Two qubits, and two modes with transverse coupling

With Pauli matrices X, Y, Z and untruncated oscillators a and b, in units of a's quantum,
H = 0.5(Z₁ + Z₂) + a†a + 2b†b + 0.6(X₁ + X₂)(a + a†) + (0.5X₁ + 0.25X₂)(b + b†).
Bound the ground energy E from below, by sums of squares and by constraints on the ground state's moments.

Bounds are rounded outwards (lower ones down, upper ones up). Gaps and percentages come from the printed numbers, unless stated otherwise.

H is real and commutes with Z₁Z₂(−1)^(a†a + b†b). A Ritz state with up to 16 quanta gives E ≤ −1.92127688, which is S ≈ 0.921 below the uncoupled level at −1.000. Dropping the squares A†A with A = 0.6(X₁ + X₂) + a and 2A†A with A = 0.25X₁ + 0.125X₂ + b leaves −0.87625 + 0.5(Z₁ + Z₂) − 0.845X₁X₂, so E ≥ −2.1855, a gap of 0.29 S.

Any other squares A†A may be dropped too, if what remains acts on the qubits alone. Letting A combine a, a†, b, b† and qubit operators of the same symmetry gives −1.9784, closing 78% of that gap. Further terms in A, the best pair first, with the runners-up in brackets:
X₁X₂a and X₁X₂a†: −1.9344, 95% closed (in their place, the pair with Z₁Z₂a would reach about −1.9553 and that with Z₁a −1.9580).
X₁X₂b and X₁X₂b†: −1.9273, 98% closed (in their place, the pair with iY₁X₂b would reach about −1.9300 and that with Z₁b −1.9307).
Z₁a and Z₁a†: −1.9252, 99% closed (in their place, the pair with iY₁X₂a would reach about −1.9252 and that with Y₁Y₂a −1.9253).
Z₁Z₂a and Z₁Z₂a†: −1.9239, 99% closed (in their place, the pair with iX₁Y₂a would reach about −1.9240 and that with Z₂a −1.9240).
iY₁X₂a and iY₁X₂a†: −1.9229, 99% closed (in their place, the pair with Y₁Y₂a would reach about −1.9230 and that with iX₁Y₂a −1.9233).

Pruned and rounded, such a certificate is H = R + Σ Qᵢⱼvᵢ†vⱼ, with Q positive semidefinite and given by its lower triangle:
v = (X₁, iY₁, X₂, iY₂, a, a†, b, X₁X₂a, X₁X₂a†),
Q = [0.558; −0.173, 0.078; 0.353, −0.1, 0.464; −0.1, 0.04, −0.173, 0.078; 0.305, −0.112, 0.305, −0.112, 0.305; 0.256, −0.112, 0.256, −0.112, 0.203, 0.215; 0.5, 0, 0.25, 0, 0, 0, 2; 0.292, −0.106, 0.292, −0.106, 0.203, 0.203, 0, 0.285; −0.253, 0.106, −0.253, 0.106, −0.203, −0.203, 0, −0.203, 0.195].
Expanding reproduces H's terms with oscillators, for example:
X₁a: 0.305 + 0.256 + 0.292 − 0.253 = 0.6
X₂a: 0.292 − 0.253 + 0.305 + 0.256 = 0.6
X₁b: 0.5
X₂b: 0.25
a†a: 0.305 + 0.215 + 0.285 + 0.195 = 1
b†b: 2
iY₁a: 0.112 − 0.112 = 0
iY₂a: 0.112 − 0.112 = 0
X₁Z₂a: 0.106 − 0.106 = 0
Z₁X₂a: 0.106 − 0.106 = 0
What remains is R = −1.588 + 0.154(Z₁ + Z₂) − 0.3X₁X₂ − 0.08Y₁Y₂, whose lowest eigenvalue gives E ≥ −1.968. This short version closes 82% of the first gap.

Allowing every A that is linear in the oscillators is the same as minimizing ⟨H⟩ over moments of degree 2 with all ⟨A†A⟩ ≥ 0, and gives −1.9227. An eigenstate also has ⟨[H, O]⟩ = 0, which that optimum violates. Of the most violated cases, these four gain most, with shares from unrounded bounds:
[H, Z₁X₂a] = −0.6Z₁ − 0.6iY₁X₂ − Z₁X₂a + iZ₁Y₂a − 1.2i(Y₁X₂a² + Y₁X₂a†a) − i(Y₁X₂ab + Y₁X₂b†a) has the mean −0.032. Imposed alone, it closes 7.3% of what is left.
[H, X₁Z₂a] = −0.6Z₂ − 0.6iX₁Y₂ − X₁Z₂a + iY₁Z₂a − 1.2i(X₁Y₂a² + X₁Y₂a†a) − 0.5i(X₁Y₂ab + X₁Y₂b†a) has the mean −0.026. Imposed alone, it closes 5.0% of what is left.
[H, iY₁a] = −0.6Z₁ − 0.6iY₁X₂ + X₁a − iY₁a − 1.2(Z₁a² + Z₁a†a) − Z₁ab − Z₁b†a has the mean 0.032. Imposed alone, it closes 1.8% of what is left.
[H, iY₂a] = −0.6Z₂ − 0.6iX₁Y₂ + X₂a − iY₂a − 1.2(Z₂a² + Z₂a†a) − 0.5(Z₂ab + Z₂b†a) has the mean 0.026. Imposed alone, it closes 1.3% of what is left.
A ground state has ⟨O†[H, O]⟩ ≥ 0 as well, since O cannot lower its energy. The cases that limit the fourth moments are
O = a²: ⟨1.2(X₁a†²a + X₂a†²a) + 2a†²a²⟩ ≤ 0.
O = ab: ⟨0.5X₁a†b†a + 0.25X₂a†b†a + 0.6(X₁a†b†b + X₂a†b†b) + 3a†b†ab⟩ ≤ 0.
O = b²: ⟨X₁b†²b + 0.5X₂b†²b + 4b†²b²⟩ ≤ 0.

In the table O runs over the products whose commutator fits the degree, and ⟨Oᵢ†[H, Oⱼ]⟩ is a positive matrix.
constraints | moments | lower bound | gap/S | time
degree 2: squares | 65 | −1.9227 | 0.0015 | 10 ms
and [H, O] | 65 | −1.92185 | 6.2e-4 | 20 ms
and O†[H, O] | 65 | −1.92181 | 5.8e-4 | 50 ms
degree 4: squares alone | 291 | −1.9227 | 0.0015 | 0.3 s
and O†[H, O] for O = a², ab, b² | 291 | −1.9224 | 0.0012 | 0.2 s
and [H, O] | 291 | −1.92140 | 1.3e-4 | 0.3 s
and O†[H, O] | 291 | −1.92127689* | 1.1e-8 | 2 s
*Proved, but the solver was too inaccurate to tell whether these constraints give more.
Squares of degree 4 alone gain nothing, as their quartic terms cannot cancel. The solver's residuals are bounded with the ground state's ‖aᵏψ‖ ≤ 1.2ᵏ and ‖bᵏψ‖ ≤ 0.375ᵏ, which follow from taking those powers for O. Maximizing ⟨H⟩ under the last row's constraints gives E ≤ −1.9212758 with no trial state.

With ⟨H⟩ held below the Ritz bound, the sixth row encloses these moments of the equal mixture of ground states:
moment | first row's optimum (uncertified) | proved
⟨Z₁⟩ | −0.390 | [−0.396, −0.391]
⟨Z₂⟩ | −0.414 | [−0.419, −0.414]
⟨X₁a⟩ | −1.006 | [−0.995, −0.989]
⟨X₂a⟩ | −0.999 | [−0.989, −0.984]
⟨X₁b⟩ | −0.329 | [−0.3274, −0.3264]
⟨X₂b⟩ | −0.318 | [−0.316, −0.314]
⟨a²⟩ | 1.203 | [1.184, 1.190]
⟨a†a⟩ | 1.140 | [1.106, 1.114]
⟨b†b⟩ | 0.117 | [0.1154, 0.1160]